Closed-form bounds for a C₁₃H₁₃ radical with one hexagon in the Hubbard model

The molecule is C₁₃H₁₃, with the SMILES [CH2]C(=C)C1=CC(=C)C=C(C=C)C1=C. Its 13 carbons, numbered in that order, have one π orbital each, and the 13 bonds are 1–2–3, 4–5–6–7, 8–9–10–11, 12–13, 2–4, 4–12, 6–8 and 9–12. The Hamiltonian is H = −t Σ hᵢⱼ + U Σ nᵢ↑nᵢ↓, where hᵢⱼ = Σσ (c†ᵢσ cⱼσ + h.c.) hops along a bond. Here t = 1 and U = 3, so energies are in units of t.

We bracket E₀, the lowest energy of this finite lattice model with 13 π electrons, from the bond graph and its spectrum. Working figures are rounded, while bounds come from interval arithmetic.

Bounds are rounded outwards (lower ones down, upper ones up), and working figures to the nearest. Gaps and percentages come from the printed bounds, and a percentage after “at least” is rounded down.

The graph is bipartite, with the seven atoms 1, 3, 4, 6, 9, 11 and 13 on one sublattice and six on the other, so by Lieb's theorem the ground state has spin 1/2. Its adjacency matrix A has one zero eigenvalue, and the others are ±x, where y = x² solves y⁶ − 13y⁵ + 60y⁴ − 122y³ + 107y² − 33y + 2 = 0. So x = 2.3663, 1.7645, 1.5712, 1.1317, 0.6770 and 0.2814. Dropping the repulsion gives E₀ ≥ −2Σx ≥ −15.585.

Langer and Mattis's bound splits H − 9.75 by spin, into two copies of Tσ + 0.75Σsᵢ(nᵢσ − ½), where Tσ is one spin's hopping and sᵢ = 2nᵢ,−σ − 1 = ±1 is conserved. With s the diagonal matrix of those signs, each is at least −½tr√(A² + 0.5625 − 0.75(As + sA)). Changing sign on one sublattice reverses only the last term, so by concavity it can be dropped:
E₀ ≥ 9.75 − tr√(A² + 0.5625) ≈ 9.75 − 2(2.4823 + 1.9173 + 1.7410 + 1.3577 + 1.0104 + 0.8011) − 0.75 = −9.6196, and the certified bound is E₀ ≥ −9.620.

Counting closed walks avoids the eigenvalues. From tr A² = 26, Jensen's inequality gives E₀ ≥ 9.75 − 13√(2 + 0.5625) ≥ −11.061. The graph has 13 bonds, 18 two-bond paths, 22 three-bond paths, five three-armed stars and one 6-cycle, so tr A⁴ = 2×13 + 4×18 = 98 and tr A⁶ = 2×13 + 12×18 + 6×22 + 12×5 + 12×1 = 446. The Gauss rule with these moments of y = x² has nodes at the roots of 299y² − 1625y + 996, 0.704 and 4.731, with weights 8.816 and 4.184. It can only overestimate √(y + 0.5625), whose fourth derivative is negative, so E₀ ≥ −9.798, which recovers 88% of the 1.441 that Jensen lost.

For upper bounds, let the two spins fill the negative levels of −A with opposite staggered potentials ±Δ. At Δ = 1, with ω = √(x² + Δ²), each eigenvalue ±x contributes −x²/ω to the hopping energy and Δ/ω to the total staggered moment.

x | eigenvalues | ω | x²/ω | Δ/ω
2.3663 | 2 | 2.5689 | 2.1797 | 0.3893
1.7645 | 2 | 2.0282 | 1.5351 | 0.4930
1.5712 | 2 | 1.8624 | 1.3255 | 0.5369
1.1317 | 2 | 1.5102 | 0.8481 | 0.6622
0.6770 | 2 | 1.2076 | 0.3795 | 0.8281
0.2814 | 2 | 1.0388 | 0.0762 | 0.9626
0.0000 | 1 | 1.0000 | 0.0000 | 1.0000

The hopping energy is −12.6882, and the moment per atom is m = 0.67263. Each atom's double occupancy is (1 − mᵢ²)/4, and uneven moments only lower the total, so this spin-density wave's repulsion is at most 9.75(1 − m²) ≈ 5.3388, and E₀ ≤ −7.349. A self-consistent unrestricted determinant reaches −7.487, with |n↑ − n↓| = 0.82 (1, 3, 7), 0.81 (13), 0.77 (11), 0.64 (5, 8), 0.62 (10), 0.53 (4), 0.51 (2, 9, 12) and 0.49 (6) on the atoms in brackets.

A product of singlets puts the six-electron ground state on the hexagon {4, 5, 6, 8, 9, 12} (at most −4.4333) and the two-electron one on 2–3 and 10–11 (1.5 − √6.25 = −1.0000 each), and leaves one electron on each of atoms 1, 7 and 13. The other five bonds average to zero, so E₀ ≤ −6.433.

With the unrestricted determinant, −9.620 ≤ E₀ ≤ −7.487, a gap of 28% of that state's binding energy from separate atoms. A matrix-product state of bond dimension 200 reaches −8.614, so at least 52% of that gap is on the upper side. The ground state is also a trial state at any other U′, with energy E₀ + (U′ − 3)D, where D = Σ⟨nᵢ↑nᵢ↓⟩. Langer and Mattis's bound is −13.020 at U′ = 1 and −6.340 at U′ = 6.5, so (−6.340 + 8.614)/3.5 ≤ D ≤ (−8.614 + 13.020)/2. The mean double occupancy D/13 therefore lies between 0.049 and 0.170.